Frustrating spins 1/2 and 3/2 on a 7-site fragment of the face-centred cubic lattice

Sites 1, 2, 5 have spin s = 1/2; sites 3, 4, 6, 7 have spin s = 3/2. H = Σ J Sᵢ·Sⱼ over 9 bonds:
J = 2 on 1–5
J = 1 on 2–3, 2–4, 2–7, 3–5, 3–6, 4–5
J = x on 2–6, 4–7
As x rises from 0, bound the first point x* at which the ground state's total spin changes.

Bounds are rounded outwards (lower ones down, upper ones up), and the intercepts and slopes of the states' lines are rounded up. Percentages come from the printed bounds.

Write H = A + xB. For x ≤ 0, Lieb–Mattis applies to the sublattices {1,3,4,7} and {2,5,6}, of spins 1/2 + 3×3/2 = 5 and 2×1/2 + 3/2 = 5/2, so S = 5/2. Let E be the lowest energy with S = 5/2, and F that of the other 7 sectors. Certified diagonalization (<0.1 s) gives, at x = 0:
S | multiplets | energy ≥ | slope ⟨B⟩ ≤
1/2 | 46 | −7.600 | −1.595
3/2 | 74 | −8.081 | 0.308
5/2 | 78 | −8.572 | 2.820
7/2 | 62 | −7.739 | 2.517
9/2 | 38 | −6.097 | 2.277
11/2 | 18 | −3.423 | 2.009
The 2 sectors left out have energy ≥ 1.049.

Split B into solvable pieces:
  S₂·S₆ ≥ −(1/2)×(3/2 + 1) = −1.25
  S₄·S₇ ≥ −(3/2)×(3/2 + 1) = −3.75
So B ≥ −1.25 − 3.75 = −5. By Weyl, F ≥ −8.081 − 5x while E's state at x = 0 gives E ≤ −8.571 + 2.82x, so x* ≥ 0.49/7.82 ≥ 0.0626.

E and F are concave, so they lie above their chords and below their states' lines ⟨A⟩ + x⟨B⟩. The spin holds while one of E's lines is under F's chords, and has changed once one of F's lines is under E's chords. A coarse scan first finds the spin changed at x = 0.5, so start there.
x = 0.5: E ≥ −7.544 with line −7.323 − 0.441x, and F ≥ −8.56 (S = 1/2) with line −7.474 − 2.169x.
  −8.571 + 2.82x minus F's chord is −0.49 at 0 and 1.399 at 0.5, so x* ≥ 0.5×0.49/1.889 ≥ 0.12.
  −7.474 − 2.169x minus E's chord is 1.098 at 0 and −1.0145 at 0.5, so x* ≤ 0.5×1.098/2.1125 ≤ 0.26.
x = 0.2: E ≥ −8.016 with line −8.558 + 2.716x, and F ≥ −8.069 (S = 3/2) with line −8.045 − 0.116x.
  −8.558 + 2.716x minus F's chord is −0.477 at 0 and 0.0542 at 0.2, so x* ≥ 0.2×0.477/0.5312 ≥ 0.1795.
  −8.045 − 0.116x minus E's chord is 0.527 at 0 and −0.0522 at 0.2, so x* ≤ 0.2×0.527/0.5792 ≤ 0.1820.
x = 0.181: E ≥ −8.0673 with line −8.5619 + 2.7333x, and F ≥ −8.067 (S = 3/2) with line −8.0505 − 0.0906x.
  [0, 0.181] is safe: at worst, at 0.181, −8.0671 < −8.0670.
  −8.5619 + 2.7333x minus F's chord is −0.0001727 at 0.181 and 0.05376 at 0.2, so x* ≥ 0.181 + 0.019×0.0001727/0.0539327 ≥ 0.1810.
  −8.0505 − 0.0906x minus E's chord is 0.0004014 at 0.181 and −0.05262 at 0.2, so x* ≤ 0.181 + 0.019×0.0004014/0.0530214 ≤ 0.1812.

So 0.1810 ≤ x* ≤ 0.1812. The width is 0.11% of the lower end, and Weyl's bound reached 35% of that end. To first order in x, S = 3/2 would cross at (−8.081 + 8.572)/(2.82 − 0.308) ≈ 0.195. Classical spins start to cant near 0.189. Further diagonalization finds a ground state with S = 3/2 at x = 0.182; S = 1/2 at x = 0.5, 1, 1.5, 2, 3, 5 and 10.